Is Seidl's plan optimal for four particles with a Gaussian repulsion?

On a continuous line, the unit cells from x = 0 to 12 have constant densities ρ = A 0.2, B 0.15, C 0.2, D 0.4, E 0.55, F 0.55, G 0.45, H 0.25, J 0.15, K 0.2, L 0.35, M 0.55. Pairs at distance d repel with w = exp(−d²/4). V is the least mean repulsion of any plan, a joint distribution of the 4 positions with density ρ.

Bounds on V are rounded outwards (lower ones down, upper ones up), and percentages come from the printed numbers. Numbers after “at least” are rounded down, and those after “within” up, as is the constant κ.

With ∫xρ = 25.7 and ∫x²ρ ≈ 207.933, the mean d² of a pair is at most (2/3)(207.933 − 660.49/4) ≈ 28.54, which would need a fixed centre of mass. As w is falling and convex in d², V ≥ 0.0047.

The running totals of ρ are 0.2, 0.35, 0.55, 0.95, 1.5, 2.05, 2.5, 2.75, 2.9, 3.1, 3.45, 4. Seidl's plan puts particles where they reach t, t + 1, t + 2 and t + 3, for t uniform in (0, 1), moving linearly through
t | positions | repulsion, at the unrounded positions
0 | 0, 4.09, 5.91, 9.5 | 0.493
0.05 | 0.25, 4.18, 6, 9.75 | 0.489
0.1 | 0.5, 4.27, 6.11, 10 | 0.482
0.2 | 1, 4.45, 6.33, 10.29 | 0.486
0.35 | 2, 4.73, 6.67, 10.71 | 0.567
0.45 | 2.5, 4.91, 6.89, 11 | 0.633
0.5 | 2.75, 5, 7, 11.09 | 0.676
0.55 | 3, 5.09, 7.2, 11.18 | 0.695
0.75 | 3.5, 5.45, 8, 11.55 | 0.632
0.9 | 3.88, 5.73, 9, 11.82 | 0.632
0.95 | 4, 5.82, 9.25, 11.91 | 0.662
1 | 4.09, 5.91, 9.5, 12 | 0.688
Integrating over t gives V ≤ 0.5916. The plan would be optimal if w were convex in d, but w is concave below d ≈ 1.41. The tangent at d = 2.25 stays under w down to 0, and using it on that stretch makes w convex and gives V ≥ 0.5801. The two differ because neighbours come within 1.82.

A plan on cell centres becomes a continuous one, with the same distances, when all particles slide together across their cells. This one gives V ≤ 0.658:
probability | cells | d | repulsion, rounded
0.05 | AEFK | 4, 5, 9, 1, 5, 4 | 0.018 + 0.002 + 2×10⁻⁹ + 0.779 + 0.002 + 0.018 ≈ 0.819
0.05 | AEGK | 4, 6, 9, 2, 5, 3 | 0.018 + 0.0001 + 2×10⁻⁹ + 0.368 + 0.002 + 0.105 ≈ 0.493
0.1 | AEGL | 4, 6, 10, 2, 6, 4 | 0.018 + 0.0001 + 1×10⁻¹¹ + 0.368 + 0.0001 + 0.018 ≈ 0.404
0.15 | BEGL | 3, 5, 9, 2, 6, 4 | 0.105 + 0.002 + 2×10⁻⁹ + 0.368 + 0.0001 + 0.018 ≈ 0.493
0.1 | CEGL | 2, 4, 8, 2, 6, 4 | 0.368 + 0.018 + 1×10⁻⁷ + 0.368 + 0.0001 + 0.018 ≈ 0.772
0.05 | CEGM | 2, 4, 9, 2, 7, 5 | 0.368 + 0.018 + 2×10⁻⁹ + 0.368 + 5×10⁻⁶ + 0.002 ≈ 0.756
0.05 | CFHM | 3, 5, 9, 2, 6, 4 | 0.105 + 0.002 + 2×10⁻⁹ + 0.368 + 0.0001 + 0.018 ≈ 0.493
0.2 | DFHM | 2, 4, 8, 2, 6, 4 | 0.368 + 0.018 + 1×10⁻⁷ + 0.368 + 0.0001 + 0.018 ≈ 0.772
0.15 | DFJM | 2, 5, 8, 3, 6, 3 | 0.368 + 0.002 + 1×10⁻⁷ + 0.105 + 0.0001 + 0.105 ≈ 0.580
0.05 | DFKM | 2, 6, 8, 4, 6, 2 | 0.368 + 0.0001 + 1×10⁻⁷ + 0.018 + 0.0001 + 0.368 ≈ 0.754
0.05 | EFKM | 1, 5, 7, 4, 6, 2 | 0.779 + 0.002 + 5×10⁻⁶ + 0.018 + 0.0001 + 0.368 ≈ 1.167

For a lower bound, take any plan and round each coordinate up or down at random, independently and without bias, to a mesh of spacing h. That adds a variance of h²/6 on average, so if w″ ≤ κ the repulsion rises by at most κh²/6 for each pair, or κh² in all. Here w″ peaks at d² = 6, and κ = 0.224 suffices. Whatever the plan, each cell's weight goes equally to its ends, giving node occupations m. So for any potential u on the nodes, the rounded plan costs at least the mesh bound, Σmu + min(repulsion − Σu), minimized over all their configurations. For h = 1, with an optimal u rounded:
x = 0, 1, 2, 3, 4, 5, 6, 7, 8, 9, 10, 11, 12: m = 0.1, 0.175, 0.175, 0.3, 0.475, 0.55, 0.5, 0.35, 0.2, 0.175, 0.275, 0.45, 0.275; u = 0, 0.089, 0.178, 0.457, 0.867, 1.192, 1.061, 0.736, 0.544, 0.352, 0.526, 0.437, 0.35
Rounded down, Σmu is 2.6473 and the minimum is −2.0497, with particles at 4, 6, 10 and 12.

Finer meshes, with upper bounds from sliding plans across cells of side h (the best of which stands for V in gap/V), give
h | nodes | mesh bound | κh², rounded up | V ≥ | V ≤ | gap/V | time
1 | 13 | 0.597 | 0.224 | 0.373 | 0.658 | 48% | 0.01 s
1/2 | 25 | 0.596 | 0.056 | 0.540 | 0.608 | 11% | 0.02 s
1/4 | 49 | 0.5929 | 0.0140 | 0.5789 | 0.5958 | 2.9% | 0.1 s
1/8 | 97 | 0.5919 | 0.0035 | 0.5884 | 0.5927 | 0.73% | 1 s

The best of these bounds are 0.5884 ≤ V ≤ 0.5916, so Seidl's plan is within 0.55%, but not proved optimal. Changing the range in w = exp(−d²/s), and taking the better of the mesh h = 1/8 and the bounds from Seidl's plan:
s | V ≥ | V ≤ | Seidl's plan | which is
1 | 0.02755 | 0.02756 | 0.02756 | optimal, as the tangent at d = 1.13 leaves w unchanged at all its distances
9 | 1.3866 | 1.3887 | 1.3887 | within 0.16%, but not proved optimal
36 | 3.3336 | 3.3345 | 3.3948 | too high by at least 1.8%